⁶⁴Zn in the p3/2–f5/2–p1/2 shell model with a Gaussian force, spin 4

⁶⁴Zn is modelled as two protons and six neutrons outside an inert ⁵⁶Ni core, in the finite basis of the orbits 1p3/2, 0f5/2 and 1p1/2 at ε = 0, 0.8 and 1.1 MeV. They interact only through the force v exp(−r₁₂²/b²), for oscillator orbitals of length b, with v = −30, −30, 6 and 6 MeV in triplet-even, singlet-even, triplet-odd and singlet-odd states. Bound E, the lowest of the 1,292 levels with spin I = 4.

Bounds are rounded outwards (lower ones down, upper ones up). Gaps come from the printed numbers, and each set of other percentages is rounded to sum to 100%, counting any unlisted rest.

Diagonal elements of the interaction V, in MeV:
p3/2–p3/2, J = 0…3: −1.77, −1.03, −0.44, −1.75
p3/2–f5/2, J = 1…4: −2.13, −1.09, −0.75, −0.95 (T = 0) and 0.30, −0.02, −0.001, −0.70 (T = 1)
p3/2–p1/2, J = 1, 2: −1.92, −1.75 (T = 0) and 0.22, −1.10 (T = 1)
f5/2–f5/2, J = 0…5: −1.23, −0.98, −0.45, −0.74, −0.13, −1.68
f5/2–p1/2, J = 2, 3: −0.61, −1.44 (T = 0) and −0.58, 0.07 (T = 1)
p1/2–p1/2, J = 0, 1: −0.78, −1.35
Between J = 0 pairs in p3/2, f5/2, p1/2, V ≈ [−1.77, −0.59, −1.41; −0.59, −1.23, −0.37; −1.41, −0.37, −0.78].

Average over all determinants of protons (p3/2)², neutrons (p3/2)⁴ (f5/2)². Pair counts times means of the unrounded V, isospin 0 then 1, are 5·(−1.5382) + 10·(−0.6626) for p3/2–p3/2, 2·(−1.0692) + 10·(−0.2290) for p3/2–f5/2 and 1·(−0.3082) for f5/2–f5/2. With Σε = 1.6, this centroid, taken without regard to spin, is −17.45.

H is the sum over 28 pairs of V + (ε₁ + ε₂)/7, whose lowest eigenvalues, with their (J, T), are at least −2.923 (0, 1), −2.792 (1, 0), −2.587 (1, 0) and −1.937 (2, 0). So E ≥ 28·(−2.923) ≥ −81.85. By Yang's bound one pair state holds at most 8·18/(2·24) = 3 pairs, so filling the multiplets gives E ≥ 9·(−2.923) + 9·(−2.792) + 9·(−2.587) + 1·(−1.937) ≥ −76.66.

Minimizing ⟨H⟩ over two-body density matrices that obey necessary conditions gives a lower bound. Coupled to good angular momentum, the matrix has 63 entries, with ⟨I²⟩ = 20 (which fixes the spin only on average) and ⟨T²⟩ ≥ 6. D, Q and G require ⟨O†O⟩ ≥ 0 for O = aa, a†a† and a†a, and T1 and T2 require ⟨O†O + OO†⟩ ≥ 0 for a†a†a† and a†a†a, in blocks labelled by the rank and isospin of O. Where a row's optimum clearly violates a block not yet imposed, one is named. The last row gives up isospin averaging, to fix exactly Z = 2 valence protons.
conditions | blocks, largest size | E ≥ | gap | violated eigenvalue | time
D | 10, 5 | −67.16 | 841% | G(1, 0): −3.3 | 30 ms
DQ | 20, 5 | −67.09 | 840% | G(1, 0): −3.0 | 50 ms
DG | 22, 8 | −29.09 | 120% | Q(1, 0): −0.12 | 70 ms
DQG | 32, 8 | −28.92 | 117% | T2(1/2, 1/2): −0.20 | 80 ms
+T1 | 45, 22 | −28.36 | 107% | T2(1/2, 1/2): −0.15 | 0.2 s
+T2 | 60, 66 | −25.72 | 57% | – | 0.8 s
+sharp Z | 64, 130 | −23.97 | 23% | – | 12 s
From above, diagonalization (3,587 states, 0.3 s) gives −22.73. So −23.97 ≤ E ≤ −22.73 MeV, with the lower bound from the +sharp Z row, whose own certificate isn't printed. Gaps to that upper bound are shares of 5.28 MeV, the trial state's gain below the centroid.

In the trial state, the DQG certificate's squares make up its gap of 6.19 MeV (G 85%, D 10%, Q 5%). Of its 12 G blocks, these matter most. Listed, from unrounded values, are the lowest eigenvalue at the DQ optimum, the MeV lost if the block is dropped, its squares' value in the trial state, and the main transitions in its leading square.
block | eigenvalue | loss | value | transitions
(1, 0) | −3.00 | 11 | 0.90 | 41% p3/2→p3/2, 19% p1/2→p3/2, 15% p3/2→p1/2
(1, 1) | −0.68 | 1.2 | 2.85 | 29% p3/2→p3/2, 26% f5/2→f5/2, 21% p1/2→p3/2
(2, 0) | −2.74 | 1.0 | 0.57 | 45% f5/2→p3/2, 27% f5/2→p1/2, 10% p3/2→p1/2
(3, 0) | −2.51 | 0.46 | 0.44 | 70% f5/2→f5/2, 25% f5/2→p1/2
(2, 1) | −0.60 | 0.19 | 0.49 | 27% p1/2→p3/2, 26% f5/2→p1/2, 19% f5/2→p3/2

The orbits' occupations (uncertified), and the number of pairs in the fullest J = 0 isotriplet:
optimum | p3/2 | f5/2 | p1/2 | pairs
DQ | 3.56 | 2.44 | 2.00 | 19.65
DQG | 4.36 | 1.72 | 1.92 | 2.37
+T1 | 4.13 | 2.17 | 1.69 | 2.20
+T2 | 4.88 | 1.44 | 1.68 | 2.00
diagonalization | 4.89 | 1.60 | 1.51 | 1.49

The lowest level of each of these spins, with the same H, has these two lower bounds and upper bound:
I | DQG | +T2, proton number fixed exactly | E ≤
0 | −29.57 | −25.32 | −25.15
2 | −29.42 | −24.97 | −24.18
4 | −28.92 | −23.97 | −22.73
6 | −27.91 | −22.16 | −21.13
8 | −26.07 | −19.55 | −18.74
10 | −23.32 | −16.01 | −15.70
Above the I = 0 level, I = 2 lies at 0.18 to 1.14, I = 4 lies at 1.18 to 2.59 and I = 6 lies at 2.99 to 4.19 MeV, and I = 8 and 10 lie above it too. A mixture of the I = 0 and 10 trial states has the same ⟨I²⟩ as I = 4 and an energy of at most −23.43, so no further positivity condition could lift that spin's bound above that energy.